Temple and Schur bounds for Cu₄ as a butterfly

All 4 sites are Cu²⁺ (s = 1/2). H = Σ J Sᵢ·Sⱼ over 5 bonds (model values, cm⁻¹):
J = 50 on 1–3
J = 40 on 1–4, 2–3
J = 36 on 2–4
J = −11 on 1–2
Bound E(S), the lowest energy of total spin S, and find the ground state's spin.

Bounds are rounded outwards (lower ones down, upper ones up), and the terms of Schur's sum are rounded up. Errors and differences come from the printed numbers.

With S(…) summing spins, H is H₀ = −11 S₁·S₂ + 40 S(1,2)·S(3,4) plus V = 10 S₁·S₃ − 4 S₂·S₄. If S(1,2) and S(3,4) have spins a and b, H₀ has Kambe's levels ε = −25.5 a(a+1) − 20 b(b+1) + 20 S(S+1) + 8.25. Piece by piece,
  10 S₁·S₃ ≥ −10×(1/2)×(1/2 + 1) = −7.5
  −4 S₂·S₄ ≥ −4×(1/2)×(1/2) = −1
So V ≥ −7.5 − 1 = −8.5.

By Weyl, a sector's nth level is at least its nth ε − 8.5; ρ is this bound for n = 2. Its first Kambe state has ⟨H⟩ = η ≥ E, where each bond of V adds J × projection factors × the dot product of the groups it joins. V's squared elements w to other states follow from 6j symbols, and only nonzero ones are listed. Temple gives E ≥ η − Σw/(ρ − η) if η < ρ. The Schur complement gives E ≥ L if L < ρ and Σ w/(ε − 8.5 − L) ≤ η − L.

S = 1, 3 multiplets: (a, b) = (1, 1) at ε = −42.75, (1, 0) at −2.75, (0, 1) at 8.25.
  η = −42.75 + 10×(1/2)×(1/2)×(−1) − 4×(1/2)×(1/2)×(−1) = −44.25, and ρ = −11.25.
  To (1, 0) at −2.75: w = (10 + 4)²×1/8 = 24.5
  To (0, 1) at 8.25: w = (10 + 4)²×1/8 = 24.5
  Temple: E ≥ −44.25 − 49/33 ≥ −45.74.
  Schur: L = −45.51 works, as 24.5/34.26 + 24.5/45.26 ≤ 0.7152 + 0.5414 = 1.2566 ≤ 1.26.

S = 0, 2 multiplets: (a, b) = (1, 1) at ε = −82.75, (0, 0) at 8.25.
  η = −82.75 + 10×(1/2)×(1/2)×(−2) − 4×(1/2)×(1/2)×(−2) = −85.75, and ρ = −0.25.
  To (0, 0) at 8.25: w = (10 − 4)²×3/16 = 6.75
  Temple: E ≥ −85.75 − 6.75/85.5 ≥ −85.83.
  Schur: L = −85.83 works, as 6.75/85.58 ≤ 0.079 ≤ 0.08.

Diagonalization certifies −45.317 ≤ E(1) ≤ −45.316. Errors from that upper end, relative to η − E ≈ −44.25 + 45.316 = 1.066, with Schur and Ritz keeping the lowest Kambe states exactly:
  Weyl: ≥ −51.25 (557%)
  Temple: ≥ −45.74 (40%)
  1 state: ≥ −45.51 (18%), ≤ −44.25 (100%)
  2 states: ≥ −45.407 (8.5%), ≤ −44.83 (46%)
Second-order perturbation theory, −44.25 − 24.5/40 − 24.5/51 ≈ −45.343, is too low by 2.5% of η − E.

For other spins Weyl gives E(2) ≥ 28.75 from (1, 1). So S = 0 is lowest, by between −45.317 + 85.75 = 40.433 and −45.316 + 85.83 = 40.514 cm⁻¹.